Handy–Bessis bounds for the potential −0.1x⁴ − 10x on 0 < x < 2

A particle is held in 0 < x < 2 by hard walls, where ψ = 0. It has H = p² + V, with V = −0.1x⁴ − 10x and ħ = 2m = 1. Bound the lowest level, E₀.

Bounds, including derived ones, are rounded outwards (lower ones down, upper ones up). Widths and widening factors come from the printed numbers.

The lowest state has no node, so μₜ = ∫xᵗψ dx are the moments of a positive measure. For a test function h, (H − E)h = R with
  R = −h″ + (−0.1x⁴ − 10x − E)h.
At E = E₀, ∫Rψ dx = −σ₋h(0) − σ₊h(2), where σ₋ = |ψ′| at x = 0 and σ₊ = |ψ′| at x = 2. Taking h = xᵗ gives
  −0.1μₜ₊₄ − 10μₜ₊₁ − Eμₜ − t(t − 1)μₜ₋₂ + σ₋δₜ₀ + σ₊·2ᵗ = 0
With μ₀ = 1, in terms of E, μ₁, μ₂, μ₃, μ₄ and μ₅,
  σ₊ = 0.5Eμ₁ + 5μ₂ + 0.05μ₅
  σ₋ = E + 10μ₁ − 0.5Eμ₁ − 5μ₂ + 0.1μ₄ − 0.05μ₅
  μ₆ = −20 + 20Eμ₁ + 200μ₂ − 10Eμ₂ − 100μ₃ + 2μ₅
  μ₇ = −60μ₁ + 40Eμ₁ + 400μ₂ − 10Eμ₃ − 100μ₄ + 4μ₅

Their Hankel matrix must be positive, also when weighted by 2x − x². For instance,
  μ₄μ₆ − μ₅² = −20μ₄ + 20Eμ₁μ₄ + 200μ₂μ₄ − 10Eμ₂μ₄ − 100μ₃μ₄ + 2μ₄μ₅ − μ₅² ≥ 0
Where that fails, some h has R > 0 and is not negative at a wall, which the integral above forbids at E₀. At E = −11,
  h = −x⁴ + 5x² − 3x + 2.04
  h″ = −12x² + 10
  R = 0.1x⁸ − 0.5x⁶ + 10.3x⁵ − 11.204x⁴ − 50x³ + 97x² − 53.4x + 12.44
R is positive for 0 < x < 2, with minimum 0.20 at x ≈ 1.50. As h > 0 too, the local energy E + R/h exceeds E, and E₀ > −11 (Barta).
At E = −9.8,
  h = x⁶ − 5x⁵ + 7.6x⁴ − 4x³ + x² + 1.1x + 0.22
  h″ = 30x⁴ − 100x³ + 91.2x² − 24x + 2
  R = −0.1x¹⁰ + 0.5x⁹ − 0.76x⁸ − 9.6x⁷ + 59.7x⁶ − 125.11x⁵ + 84.458x⁴ + 50.8x³ − 92.4x² + 32.58x + 0.156
R is positive for 0 < x < 2, with minimum 0.044 at x ≈ 1.55. Also h > 0, so E₀ > −9.8.
At E = −3,
  h = −x⁴ + 5x³ − 7x² + 2x + 0.05
  h″ = −12x² + 30x − 14
  R = 0.1x⁸ − 0.5x⁷ + 0.7x⁶ + 9.8x⁵ − 53.005x⁴ + 85x³ − 29x² − 24.5x + 14.15
R is positive for 0 < x < 2, with minimum 0.91 at x ≈ 0.713. Here h(0) = 0.05 and h(2) = 0.05, and h changes sign at x ≈ 0.416 and 1.98. Kept only where h < 0, so that hR < 0, the test function is a trial state of energy below E, so E₀ < −3.
At E = −9.34,
  h = −x⁶ + 5.3x⁵ − 9.5x⁴ + 7.85x³ − 4.1x² − 0.055x + 0.112
  h″ = −30x⁴ + 106x³ − 114x² + 47.1x − 8.2
  R = 0.1x¹⁰ − 0.53x⁹ + 0.95x⁸ + 9.215x⁷ − 61.93x⁶ + 144.5075x⁵ − 137.2412x⁴ + 8.319x³ + 76.256x² − 48.7337x + 9.24608
R is positive for 0 < x < 2, with minimum 0.0083 at x ≈ 1.24. Here h(0) = 0.112 and h(2) = 0.002, and h changes sign at x ≈ 0.186 and just inside the wall, so E₀ < −9.34.
The table has the best bounds found as more moments are used, each with an exactly checked h. Diagonalization guides the search for E. The interval's width is relative to the first excitation energy, E₁ − E₀ ≈ 9.47.

moments up to | matrix size | E₀ | width | seconds
x⁴ | 3 | ≥ −21.7 | — | 0.04
x⁶ | 4 | ≥ −14.0 | — | 0.05
x⁸ | 5 | [−10.6, −5.2] | 0.57 | 0.07
x¹⁰ | 6 | [−9.68, −9.38] | 0.032 | 0.07
x¹² | 7 | [−9.527, −9.445] | 0.0087 | 0.08
x¹⁴ | 8 | [−9.4865, −9.4837] | 3.0×10⁻⁴ | 0.1
x¹⁶ | 9 | [−9.48554, −9.48532] | 2.3×10⁻⁵ | 0.1
x²⁰ | 11 | [−9.48542772, −9.48542755] | 1.8×10⁻⁸ | 0.2

With moments up to x¹⁰: leaving out the matrix weighted by 2x − x² widens the interval to [−10.8, −7.9], by a factor of 9.7.

Let E* be the lowest level for V = −0.1x⁴ − 5x. With test functions h,
  R = −h″ + (−0.1x⁴ − 5x − E)h
  −0.1μₜ₊₄ − 5μₜ₊₁ − Eμₜ − t(t − 1)μₜ₋₂ + σ₋δₜ₀ + σ₊·2ᵗ = 0
  σ₊ = 0.5Eμ₁ + 2.5μ₂ + 0.05μ₅
  σ₋ = E + 5μ₁ − 0.5Eμ₁ − 2.5μ₂ + 0.1μ₄ − 0.05μ₅
  μ₆ = −20 + 20Eμ₁ + 100μ₂ − 10Eμ₂ − 50μ₃ + 2μ₅
At E = −3.31,
  h = x⁶ − 3.7x⁵ + 2x⁴ + 1.3x³ − 0.1x² + 6.2x + 0.003
  h″ = 30x⁴ − 74x³ + 24x² + 7.8x − 0.2
  R = −0.1x¹⁰ + 0.37x⁹ − 0.2x⁸ − 5.13x⁷ + 21.82x⁶ − 22.867x⁵ − 29.8803x⁴ + 78.803x³ − 55.331x² + 12.707x + 0.20993
R is positive for 0 < x < 2, with minimum 0.015 at x ≈ 1.45. Also h > 0, so E* > −3.31.
At E = −3.21,
  h = −x⁶ + 4x⁵ − 3.66x⁴ + 1.2x³ − 1.4x² − 4.72x + 0.003
  h″ = −30x⁴ + 80x³ − 43.92x² + 7.2x − 2.8
  R = 0.1x¹⁰ − 0.4x⁹ + 0.366x⁸ + 4.88x⁷ − 23.07x⁶ + 31.612x⁵ + 12.2511x⁴ − 69.148x³ + 63.026x² − 22.3662x + 2.80963
R is positive for 0 < x < 2, with minimum 0.019 at x ≈ 1.13. Here h(0) = 0.003 and h(2) = 0.003, and h changes sign at x ≈ 6.35×10⁻⁴ and just inside the wall, so E* < −3.21.
Moments up to x²⁰ put E* in [−3.24406241, −3.24406236], and E* − E₀ in [6.24136514, 6.24136536].